The hyperfine ground state of a vacancy with 21 nuclei

A spin 1/2, S₁, has H = Σ A S₁·I (model values, MHz) with 6 × ¹¹B (I = 3/2, A = 60), 3 × ¹⁴N (I = 1, A = 15), 3 × ¹⁴N (I = 1, A = 12), 3 × ¹⁴N (I = 1, A = 10), 3 × ¹¹B (I = 3/2, A = 8) and 3 × ¹¹B (I = 3/2, A = 4). Bound the lowest energy E₀.

Bounds are rounded outwards (lower ones down, upper ones up), term by term in the sums for δ. Errors come from the printed bounds.

E₀ is at least the sum of the minima of H's parts, and for spins a ≤ b a dot product lies between −a(b+1) and ab. Nucleus by nucleus, E₀ ≥ −6×60×(1/2)×(3/2 + 1) − 3×15×(1/2)×(1 + 1) − 3×12×(1/2)×(1 + 1) − 3×10×(1/2)×(1 + 1) − 3×8×(1/2)×(3/2 + 1) − 3×4×(1/2)×(3/2 + 1) = −606.

Call the groups' total spins S₂ to S₇. A star of bonds has no sign problem, so by Perron–Frobenius the ground state has each at its largest size, K = 6×3/2 = 9 for S₂, 3×1 = 3 for S₃, 3×1 = 3 for S₄, 3×1 = 3 for S₅, 3×3/2 = 9/2 for S₆ and 3×3/2 = 9/2 for S₇. Lieb–Mattis gives its total spin, S = |9 + 3 + 3 + 3 + 9/2 + 9/2 − 1/2| = 53/2. The collinear state gives E₀ ≤ −(1/2)×(60×9 + 15×3 + 12×3 + 10×3 + 8×9/2 + 4×9/2) = −352.5, and group by group E₀ ≥ −60×(1/2)×(9 + 1) − 15×(1/2)×(3 + 1) − 12×(1/2)×(3 + 1) − 10×(1/2)×(3 + 1) − 8×(1/2)×(9/2 + 1) − 4×(1/2)×(9/2 + 1) = −407.

Slice the couplings into nested layers, each with one coupling to a sum of spins S(…):
  45 S₁·S₂ ≥ −45×(1/2)×(9 + 1) = −225
  3 S₁·S(2,3) ≥ −3×(1/2)×(12 + 1) = −19.5
  2 S₁·S(2,3,4) ≥ −2×(1/2)×(15 + 1) = −16
  2 S₁·S(2,3,4,5) ≥ −2×(1/2)×(18 + 1) = −19
  4 S₁·S(2…6) ≥ −4×(1/2)×(45/2 + 1) = −47
  4 S₁·S(2…7) ≥ −4×(1/2)×(27 + 1) = −56
So E₀ ≥ −382.5.

For spin 1/2 and A > 0 the ground state has every group up and the central spin down, mixed with single flip-flops. Its energy is −ΣAK/2 − δ, where the secular equation reads δ = Σ A²K/(2ΣAK + 2δ − A). Here 2ΣAK = 1410 and A²K = 60²×9 = 32400, 15²×3 = 675, 12²×3 = 432, 10²×3 = 300, 8²×9/2 = 288, 4²×9/2 = 72. The right side falls with δ, so upper and lower bounds alternate, starting from half the largest A:
  δ ≤ 30 gives δ ≥ 32400/1410 + 675/1455 + 432/1458 + 300/1460 + 288/1462 + 72/1466 ≥ 22.97 + 0.46 + 0.29 + 0.2 + 0.19 + 0.04 = 24.15
  δ ≥ 24.15 gives δ ≤ 32400/1398.3 + 675/1443.3 + 432/1446.3 + 300/1448.3 + 288/1450.3 + 72/1454.3 ≤ 23.18 + 0.47 + 0.3 + 0.21 + 0.2 + 0.05 = 24.41
  δ ≤ 24.41 gives δ ≥ 32400/1398.82 + 675/1443.82 + 432/1446.82 + 300/1448.82 + 288/1450.82 + 72/1454.82 ≥ 23.162 + 0.467 + 0.298 + 0.207 + 0.198 + 0.049 = 24.381
  δ ≥ 24.381 gives δ ≤ 32400/1398.762 + 675/1443.762 + 432/1446.762 + 300/1448.762 + 288/1450.762 + 72/1454.762 ≤ 23.164 + 0.468 + 0.299 + 0.208 + 0.199 + 0.05 = 24.388
So E₀ ≥ −(1410/4 + 24.388) = −376.888, and E₀ ≤ −376.881.

From above, couple spins of sizes a and b to c (a ⊗ b → c), step by step. In a coupled state Sᵢ acts as gᵢS(X) (projection theorem), with g = 1 at first. Joining X to Y adds the energy G times the product S(X)·S(Y), where G = Σ A gᵢgⱼ over the bonds between them:
  Align S(3…7) to 18: g = 1/6 for spin 3 and 1/4 for spin 9/2.
  S₁ with S₂, 1/2 ⊗ 9 → 17/2: product (80.75 − 0.75 − 90)/2 = −5, G = 60, energy −300; g scales by (0.75 − 5)/80.75 = −1/19 and 20/19.
  S(1,2) with S(3…7), 17/2 ⊗ 18 → 53/2: product (728.75 − 80.75 − 342)/2 = 153, G = 15×(−1/19)×(1/6) + 12×(−1/19)×(1/6) + 10×(−1/19)×(1/6) + 8×(−1/19)×(1/4) + 4×(−1/19)×(1/4) = −55/114, energy −2805/38.
So E₀ ≤ −300 − 2805/38 = −14205/38, with S = 53/2.

Diagonalizing 7 states certifies −376.8845 ≤ E₀ ≤ −376.8844 MHz. Measured from the upper end, and relative to the 24.3844 that it gains below the collinear state, the errors are 940% for nuclei, 124% for groups, 23% for layers, 0.015% for δ's lower bound on E₀ and 13% for the coupled state. At total Sᶻ = 53/2, ⟨Sᶻ⟩ ≈ −0.466 for S₁, 8.968 for S₂, 2.999 for S₃, 3.000 for S₄, 3.000 for S₅, 4.500 for S₆ and 4.500 for S₇, which add up to it apart from rounding.